Pairing of 13 active spin-½ fermions in an evenly spaced ladder of 6-fold levels: quasi-spin bounds

The model keeps four levels at ε = 0, 1, 2, 3 (in model units), with room for 3, 3, 3, 3 time-reversed pairs. Of the 13 spin-½ fermions, one in level 4 stays unpaired (seniority 1), and its fixed energy 3 is left out. With p_j pairs in level j, and S₊ = Σ S_j₊ creating a pair in any state,
H = 2 p₂ + 4 p₃ + 6 p₄ − G S₊S₋, G = 1.5.
Bound the lowest energy E in this sector.

Bounds are rounded outwards (lower ones down, upper ones up), and the terms that go into them to the safe side. Gaps come from the printed numbers, unless stated otherwise.

Blocking leaves Ω = 3, 3, 3, 2 places for 6 pairs. The levels are quasi-spins 3/2, 3/2, 3/2, 1, with S_j₊S_j₋ = p_j(Ω_j − p_j + 1). The Fermi sea p = (3, 3, 0, 0) gives E ≤ 6 − 1.5·(3·1 + 3·1) = −3. The total quasi-spin is ≤ 11/2, so its Casimir gives S₊S₋ ≤ 6·6 = 36 and E ≥ 6 − 1.5·36 = −48. The state φ that attains 36 fills each level to 6/11, and has energy (6/11)·30 − 54 ≤ −37.6.

Pair vibrations (RPA). Close the lowest two levels, with six pairs and energy 6. Let b = S_j₋/√Ω_j above and S_j₊/√Ω_j below. Then b†b is at most the number of excitations and [b, b†] ≤ 1, so Bogoliubov's sum of squares for true bosons, if stable, still bounds H from below. Give the bosons the coupling 0.13, and bound the other 1.37 of G by the Casimir. The modes solve
3/z + 3/(z − 2) + 3/(4 − z) + 2/(6 − z) = 1/0.13.
At z = 2.95 the left side is at most 1.017 + 3.158 + 2.858 + 0.656 < 1/0.13, so this chemical potential is stable, and the roots below that are ≤ 0.36 and 2.95. Their shifts from the closed levels give the zero-point energy, so E ≥ 6 − (0.36 − 0) − (2.95 − 2) − 1.37·36 ≥ −44.7.

Schur complement. The state φ draws 6 of 11 places without replacement, so its energy variance is (6·5/10)·[132/11 − (30/11)²] ≤ 13.686. Orthogonal to φ the quasi-spin is ≤ 9/2, so S₊S₋ ≤ 5·5 and H ≥ 6 − 1.5·25 = −31.5. With φ's energy rounded down, the lower root of (−37.637 − E)(−31.5 − E) = 13.686 gives E ≥ −39.38.

Two-level pieces. Write H as a sum of three pieces, each with one step of the spectrum and a share of G, so that E is at least the sum of their minima. With q pairs above level k, a piece is tridiagonal in q, for two quasi-spins that Perron–Frobenius makes maximal.
k | piece | quasi-spins | q | lowest ≥
1 | 2 q − 0.495 S₊S₋ | 3/2, 4 | 3 to 6 | −9.518
2 | 2 q − 0.57 S₊S₋ | 3, 5/2 | 0 to 5 | −15.542
3 | 2 q − 0.435 S₊S₋ | 9/2, 1 | 0 to 2 | −13.853
Piece 1 has diagonal (−4.395, −3.88, −1.385, 3.09) and off-diagonal −0.495·(√60, √80, √54). Shifted by 9.518, its pivots are 5.12, 2.77, 1.05, 0.032 > 0.
Piece 2 has diagonal (−3.42, −6.55, −7.4, −5.97, −2.26, 3.73) and off-diagonal −0.57·(√30, √80, √108, √96, √50). Shifted by 15.542, its pivots are 12.1, 8.19, 4.97, 2.51, 0.847, 0.10 > 0.
Piece 3 has diagonal (−10.44, −9.745, −7.31) and off-diagonal −0.435·(√48, √50). Shifted by 13.853, its pivots are 3.41, 1.45, 0.0034 > 0.
Summing all three, E ≥ −38.913.

Barta. No off-diagonal element of H is positive, so E is at least the least local energy Hψ/ψ of any ψ > 0. With the amplitude Π x_j^p_j on each placement of the 6 pairs, Hψ/ψ = Σ 2ε_j p_j − G[6 + (Σ p_j/x_j)(Σ (Ω_j − p_j) x_j)]. For x = 1, 0.897, 0.788, 0.703, the five lowest of the 34 fillings p and the highest are
(3, 3, 0, 0): 6 − 1.5·(6 + 6.3445·3.77) ≥ −38.879
(0, 1, 3, 2): 26 − 1.5·(6 + 7.7669·4.794) ≥ −38.852
(1, 0, 3, 2): 24 − 1.5·(6 + 7.65206·4.691) ≥ −38.844
(3, 0, 3, 0): 12 − 1.5·(6 + 6.8072·4.097) ≥ −38.834
(3, 2, 1, 0): 8 − 1.5·(6 + 6.4987·3.879) ≥ −38.813
(1, 3, 0, 2): 18 − 1.5·(6 + 7.1895·4.364) ≥ −38.063
So E ≥ −38.879.

The projected BCS state (S₁₊ + 0.89 S₂₊ + 0.78 S₃₊ + 0.69 S₄₊)⁶|blocked⟩/6! has a squared norm of about 69.2, the t⁶ coefficient of (1 + t)³ (1 + 0.7921 t)³ (1 + 0.6084 t)³ (1 + 0.4761 t)². It has ⟨p⟩ ≈ 1.90, 1.72, 1.50, 0.869 and, from unrounded values, Σ 2ε_j⟨p_j⟩ ≤ 14.676 and ⟨S₊S₋⟩ ≥ 35.4258, so E ≤ 14.676 − 1.5·35.4258 ≤ −38.462. Barta's least and greatest local energies Hψ/ψ for a converged ψ > 0 (34 components, 10 ms) give −38.464 ≤ E ≤ −38.463, with ⟨p⟩ ≈ 1.90, 1.71, 1.51, 0.874. That upper bound is a gain of 35.463 on the sea, of which this projected state misses 0.0028%.

The column G = 1.5 gives the gap from each lower bound above to −38.463, as a share of that gain. The other two use their own gains, and retuned, unrounded bounds.
method | G = 0.375 | G = 1.5 | G = 6 | time
Casimir | 180% | 27% | 6.0% | <1 ms
bosons | 96% | 18% | 4.0% | 60 ms
Schur | 120% | 2.6% | 0.022% | <1 ms
two-level pieces | 30% | 1.3% | 0.067% | 20 ms
Barta | 24% | 1.2% | 0.062% | 30 ms